Temple and Lehmann bounds for the Cornell potential for bottom–charm mesons in the s wave

In the continuum in three dimensions, H = −0.4∇² + V(r), in GeV and GeV⁻¹, for a reduced mass of 1.25, with V(r) = −0.25/r + 0.15r. Bound the lowest level E with ℓ = 0, using N-term polynomials in r times r e^(−0.8r) or in r² times r e^(−0.2r²) as reduced radial functions. Errors are relative to the kinetic energy.

Bounds are rounded outwards (lower ones down, upper ones up), and Temple's parameter ρ is rounded down. Errors and the gap come from the printed numbers.

Temple's bound, E ≥ ⟨H⟩ − σ²/(ρ − ⟨H⟩) with σ² = ⟨H²⟩ − ⟨H⟩², follows from (H − E)(H − ρ) ≥ 0. It needs a ρ above ⟨H⟩ and no higher than the rest of this sector's spectrum. Interval arithmetic shows V ≥ 0.9528 − 0.005164236/sinh²(0.27r) − 1.117239156 sech²(0.27r). That Pöschl–Teller potential, a constant plus 0.4[α²s(s − 1)/sinh²(αr) − α²b(b + 1) sech²(αr)] with α = 0.27, s = 0.77 and b = 5.71, adds 0.4[−α²(b − s − 2n)²] to that constant for n nodes. It therefore has its second level at 0.9528 + 0.4[−(0.27·2.94)²] ≈ 0.7008, so take ρ = 0.7. For reference, node counting gives 0.31963741 < E < 0.31963742, with a kinetic energy near 0.230. The tables give the N-term Ritz upper bound, that state's variance and Temple bound, and Lehmann's lower bound. Brackets give errors from the middle of the node count's interval.

For u = r e^(−0.8r), Hu/u = 0.39/r − 0.256 + 0.15r. ⟨1/r⟩ = 4/5 = 0.8 and ⟨r⟩ = 15/8 = 1.875, so ⟨H⟩ ≈ 0.337250. The square is 0.1521/r² − 0.19968/r + 0.182536 − 0.0768r + 0.0225r², so ⟨H²⟩ ≈ 0.194688 − 0.159744 + 0.182536 − 0.144000 + 0.105469 ≈ 0.178949 and σ² ≈ 0.065211. Temple subtracts 0.065211/0.36275 ≈ 0.1798.
With u normalized and ru added, the matrices of 1, H and H² are S ≈ [[1, 1.875], [1.875, 4.6875]], H ≈ [[0.33725, 0.613125], [0.613125, 2.12852]] and G ≈ [[0.178949, 0.0941648], [0.0941648, 1.3991]]. From the unrounded entries, Ritz's equation is λ² − 1.20333λ + 0.291771 ≈ 0. Lehmann's bound, the best Temple bound in the span, is the root below ρ of det(G − ρH − λ(H − ρS)), here λ² − 5.21060λ + 1.50836 ≈ 0.
N | Ritz | its σ² | its Temple bound | Lehmann
1 | 0.338 (8.0%) | 0.0652 | 0.157 (71%) | 0.157 (71%)
2 | 0.337 (7.5%) | 0.0521 | 0.193 (55%) | 0.307 (5.5%)
3 | 0.3221 (1.1%) | 0.00318 | 0.3136 (2.6%) | 0.3181 (0.67%)
4 | 0.31989 (0.11%) | 0.00268 | 0.3128 (3.0%) | 0.3184 (0.54%)
6 | 0.319697 (0.026%) | 0.000301 | 0.31890 (0.32%) | 0.31947 (0.073%)
8 | 0.3196397 (0.00099%) | 0.0000502 | 0.31950 (0.060%) | 0.319615 (0.0097%)
At N = 8 (90 ms), the Ritz state's innermost 1% of probability carries 86% of σ², and its outermost 1% carries 2%. The node count's ρ = 0.74 would take Lehmann's bound to 0.3196320 (0.0024%).

For u = r e^(−0.2r²), Hu/u = −0.25/r + 0.48 + 0.15r − 0.064r². ⟨1/r⟩ = 0.4√10/√π ≈ 0.713650, ⟨r⟩ = √10/√π ≈ 1.78412 and ⟨r²⟩ = 15/4 = 3.75, so ⟨H⟩ ≈ 0.329206. The square is 0.0625/r² − 0.24/r + 0.1554 + 0.176r − 0.03894r² − 0.0192r³ + 0.004096r⁴, so ⟨H²⟩ ≈ 0.050000 − 0.171276 + 0.155400 + 0.314006 − 0.146025 − 0.171276 + 0.096000 ≈ 0.12683 and σ² ≈ 0.01845. Temple subtracts 0.01845/0.3708 ≈ 0.04976.
Adding r²u gives S ≈ [[1, 3.75], [3.75, 23.4375]], H ≈ [[0.329206, 1.19206], [1.19206, 11.9305]] and G ≈ [[0.126829, 0.402689], [0.402689, 7.83859]]. From the unrounded entries, Ritz's equation is λ² − 1.14196λ + 0.267370 ≈ 0. Lehmann's is λ² − 1.48183λ + 0.338491 ≈ 0.
N | Ritz | its σ² | its Temple bound | Lehmann
1 | 0.3293 (4.2%) | 0.0185 | 0.279 (18%) | 0.279 (18%)
2 | 0.3289 (4.0%) | 0.0178 | 0.280 (17%) | 0.282 (16%)
3 | 0.3222 (1.1%) | 0.0124 | 0.289 (13%) | 0.297 (9.8%)
4 | 0.3218 (0.94%) | 0.0120 | 0.290 (13%) | 0.298 (9.4%)
6 | 0.3208 (0.51%) | 0.0101 | 0.294 (11%) | 0.302 (7.7%)
8 | 0.32033 (0.30%) | 0.00896 | 0.296 (10%) | 0.303 (7.2%)
At N = 8 (0.1 s), the Ritz state's innermost 1% of probability carries 83% of σ², and its outermost 1% carries 1%.

With ρ = 0.7, the tables give at best 0.319615 ≤ E ≤ 0.3196397, a gap of 0.011%.